A spin glass with local fields on the honeycomb lattice, repeating every 24 sites

The infinite honeycomb lattice consists of the integer points (x, y) with x − y not divisible by 3, with metric R² = x² + xy + y². Spins σ = ±1 have H = −Σ J σσ′ − Σ η σ, with bonds on the pairs at R² = 1. The couplings have periods (4,4) and (−3,6). A cell's sites are a (1,0), b (0,1), c (2,1), d (0,2), e (1,2), f (3,2), g (−1,3), h (1,3), i (2,3), j (4,3), k (−1,4), l (0,4), m (2,4), n (3,4), o (−2,5), p (0,5), q (1,5), r (3,5), s (−1,6), t (1,6), u (2,6), v (0,7), w (2,7), x (1,8). Two letters name a bond, which may cross into the next cell. Unless listed, J = 1 and η = 0.

Sample 1: J = −1 on cs, fv, jx, lp, uw; η = −1 on c, s, u; η = 1 on e, f, l; η = −2 on w; η = 2 on j.
Sample 2: J = −1 on ce, dg; η = −1 on a, b, f, i, o, w; η = 1 on r; η = −2 on g, m.
Sample 3: J = −1 on bd, cv, dg, eh, hl, im, nr; η = −1 on b, h, m; η = 1 on e, f, i, n, s; η = −2 on g, q, v; η = 2 on p, r, u.
Sample 4: J = −1 on eh, nr; η = −1 on f, k; η = 1 on j; η = 2 on b, n.

Bound each sample's ground-state energy per cell, E₀, over all configurations of the infinite lattice.

Per cell, E = −S + 2W, where S is the sum of the strengths |J| and |η|, and W is that sum over the broken (positive) terms. A loop with a negative product of J, or a path [a…b] with a negative product of J and its two end fields, must break one of these terms. If such loops and paths are weighted so that those through each term add to at most its strength, their total weight is at most W. Those tried here repeat no letter, paths have at most 6 terms, and loops must close in the infinite lattice.

Sample 1 has S = 46. Its shortest candidates have 3 terms ([ce], [cs], [uw]), and the best weights give W ≥ 2. Breaking uw, c in every cell (a single letter is a field) would pay for these, but gives [fxj] no break. Allowing up to 4, 5, 6 terms (5, 14, 33 candidates) gives 3, 5, 7.
The certificate puts weight 1/2 on [cs], [ce], [uw], [fxj], [edgw], [jnru], [joas], [lkgw], aoklps, cspqtv, cehifv, fimnjx, himqpl, [fvtuw]. So E₀ ≥ −46 + 2·7 = −32.
Setting σ = −1 only on c, v, w, x breaks ce, fx, gw, lp, tv, s, u, so W = 7 and E₀ = −32. The shortest loops and paths proved 29% of W. A ground state can break terms with spare strength only at zero density, and here these are ab, bd, br, de, dg, eh, gk, hl, jo, ko, mn, mq, nr, qt, ru, tu, wx, j, l.

Sample 2 has S = 47. Its shortest candidate has 3 terms ([br]), and the best weights give W ≥ 1. Breaking br in every cell would pay for it, but gives [bdg] no break. Allowing up to 4, 5, 6 terms (5, 11, 26 candidates) gives 2, 2, 3.
The certificate puts weight 1 on [br], [abdg], cehifv. So E₀ ≥ −47 + 2·3 = −41.
Setting σ = −1 on the whole cell breaks ce, dg, r, so W = 3 and E₀ = −41. The shortest loops and paths proved 33% of W.

Sample 3 has S = 56. Its shortest candidates have 3 terms ([br], [fv], [hi], [mn], [nr], [pq]), and the best weights give W ≥ 5. Breaking br, fv, hi, pq, n in every cell would pay for these, but gives [bas] no break. Allowing up to 4, 5, 6 terms (20, 44, 102 candidates) gives 7, 9, 10.
The certificate puts weight 1 on [fv], [hi], [nr], [pq], [bas], [gwu], [qtu], [edbr], [gklp], fimnjx. So E₀ ≥ −56 + 2·10 = −36.
Setting σ = +1 only on c, d, e, i, l, p, r, s, u breaks as, br, fi, hi, kl, pq, tu, uw, f, n, so W = 10 and E₀ = −36. The shortest loops and paths proved 50% of W. Strength is spare on ao, ce, cs, cv, dg, eh, hl, jo, ko, mq, ps, ru, tv, wx, m, v.

Sample 4 has S = 43. Its shortest candidates have 4 terms ([brn], [fxj], [jok]), and the best weights give W ≥ 2. Breaking br, j in every cell would pay for these, but gives [bdgk] no break. Allowing up to 5, 6 terms (9, 15 candidates) gives 3, 4.
The certificate puts weight 1 on [brn], [fxj], [bdgk], cehifv. So E₀ ≥ −43 + 2·4 = −35.
Setting σ = +1 on the whole cell breaks eh, nr, f, k, so W = 4 and E₀ = −35. The shortest loops and paths proved 50% of W. Strength is spare on ab, ao, as, cs, de, gw, hl, im, jn, jo, kl, ko, lp, mn, mq, pq, ps, qt, ru, tu, tv, uw, wx, n.

All this took 0.6 s.